Ground-state phase diagram of the Ising model on the stuffed kagome lattice

The infinite stuffed kagome lattice consists of the integer points (x, y), of type A where x and y are both even and B elsewhere, with metric R² = x² + xy + y². Each site has a spin σ = ±1, and H = Σ J σᵢσⱼ + Σ Y σᵢσⱼσₖσₗ, counting each pair once, with couplings labelled by symmetry class. Y acts on every image of the rhombus (0,0), (1,0), (0,1), (1,1) (3/2 per site).

class | R² | example | pairs per site
1 | 1 | (0,0) to (1,0), A–B | 3/2
1′ | 1 | (1,0) to (0,1), B–B | 3/2

Bound the ground-state energy per site, E₀, for all real J₁, J₁′ and Y.

With spatial averages C = ⟨σᵢσⱼ⟩ and U = ⟨σᵢσⱼσₖσₗ⟩, the energy per site is E = (3/2)J₁C₁ + (3/2)J₁′C₁′ + (3/2)YU. An inequality that holds in every state of a small cluster can be averaged over all the cluster's symmetry images. That makes it a linear constraint on these moments in any configuration, periodic or not. Below, a, b, c, … are the values on a cluster's sites, in order, and brackets give the classes of their pairs.

On the equilateral triangle a (0,0), b (1,0), c (0,1) [ab, ac in class 1; bc in 1′], ⟨(b+c−a)²⟩ = 3 − 4C₁ + 2C₁′ ≥ 1, as the sum is odd, so L₁ = 1 − 2C₁ + C₁′ ≥ 0.
On the equilateral triangle a (1,0), b (0,1), c (1,1) [all pairs in class 1′], (a+b+c)² ≥ 1 gives L₂ = 1 + 3C₁′ ≥ 0.
On the sites of L₁, (a+b+c)² ≥ 1 gives L₃ = 1 + 2C₁ + C₁′ ≥ 0.
On the rhombus a (0,0), b (1,0), c (0,1), d (1,1), add these lines, whose means follow the arrows:
  −(ab + ac) → −2C₁
  −(bd + cd) → −2C₁′
  2abcd → 2U
Over 2⁴ states the least sum is −2, so L₄ = 1 − C₁ − C₁′ + U ≥ 0.
On the sites of L₄, add:
  −(ab + ac) → −2C₁
  bd + cd → 2C₁′
  −2abcd → −2U
Over 2⁴ states the least sum is −2, so L₅ = 1 − C₁ + C₁′ − U ≥ 0.
On the sites of L₄, add:
  ab + ac → 2C₁
  −(bd + cd) → −2C₁′
  −2abcd → −2U
Over 2⁴ states the least sum is −2, so L₆ = 1 + C₁ − C₁′ − U ≥ 0.
On the sites of L₄, add:
  ab + ac → 2C₁
  bd + cd → 2C₁′
  2abcd → 2U
Over 2⁴ states the least sum is −2, so L₇ = 1 + C₁ + C₁′ + U ≥ 0.

These enclose a polytope with 6 vertices. As E is linear, its least value at a vertex bounds E₀ from below.

vertex | k with Lₖ = 0 | C₁ | C₁′ | U | E
I | 1, 4, 5, 6 | 1 | 1 | 1 | (3J₁ + 3J₁′ + 3Y)/2
II | 1, 2, 4, 7 | 1/3 | −1/3 | −1 | (J₁ − J₁′ − 3Y)/2
III | 2, 3, 5, 6 | −1/3 | −1/3 | 1 | (3Y − J₁ − J₁′)/2
IV | 3, 4, 6, 7 | −1 | 1 | −1 | (3J₁′ − 3J₁ − 3Y)/2
V | 1, 2, 5 | 1/3 | −1/3 | 1/3 | (J₁ − J₁′ + Y)/2
VI | 2, 3, 7 | −1/3 | −1/3 | −1/3 | (−J₁ − J₁′ − Y)/2

Periodic structures realize these:
I: σ = +1 everywhere.
II: σ = −1 only at (1,1), with periods (2,0), (0,2) (4-site cell).
III: σ = −1 only where x + y ≡ 0 mod 2 (4-site cell).
IV: σ = −1 on type A and σ = +1 on type B.
V: σ = −1 only at (0,0), (0,1), (3,1), (0,2), (1,2), with periods (2,2), (−2,4) (12-site √3×√3 cell).
VI: σ = +1 only where x − y ≡ 0 mod 3 (12-site √3×√3 cell).

As all 6 are realized, the bound is always exact. A realized vertex is a ground state wherever no adjacent vertex (in brackets) is lower:
I: J₁ + 2J₁′ + 3Y ≤ 0 (II), J₁ + J₁′ ≤ 0 (III), J₁ + Y ≤ 0 (IV), J₁ + 2J₁′ + Y ≤ 0 (V).
II: J₁ + 2J₁′ + 3Y ≥ 0 (I), J₁′ ≥ J₁ (IV), Y ≥ 0 (V), Y ≥ J₁ (VI).
III: J₁ + J₁′ ≥ 0 (I), 2J₁′ ≥ J₁ + 3Y (IV), J₁ ≥ Y (V), Y ≤ 0 (VI).
IV: J₁ + Y ≥ 0 (I), J₁ ≥ J₁′ (II), J₁ + 3Y ≥ 2J₁′ (III), J₁ + Y ≥ 2J₁′ (VI).
V: J₁ + 2J₁′ + Y ≥ 0 (I), Y ≤ 0 (II), Y ≥ J₁ (III).
VI: J₁ ≥ Y (II), Y ≥ 0 (III), 2J₁′ ≥ J₁ + Y (IV).

The last table starts from the box in which each moment has its own range, and admits the Lₖ by cluster size. It counts the region's vertices and those that a structure realizes. The searches whose results were kept took 0.4 s.

inequalities | vertices | realized | relative volume
none | 8 | 2 | 5.06
up to 3 sites | 8 | 4 | 2.25
up to 4 sites | 6 | 6 | 1.00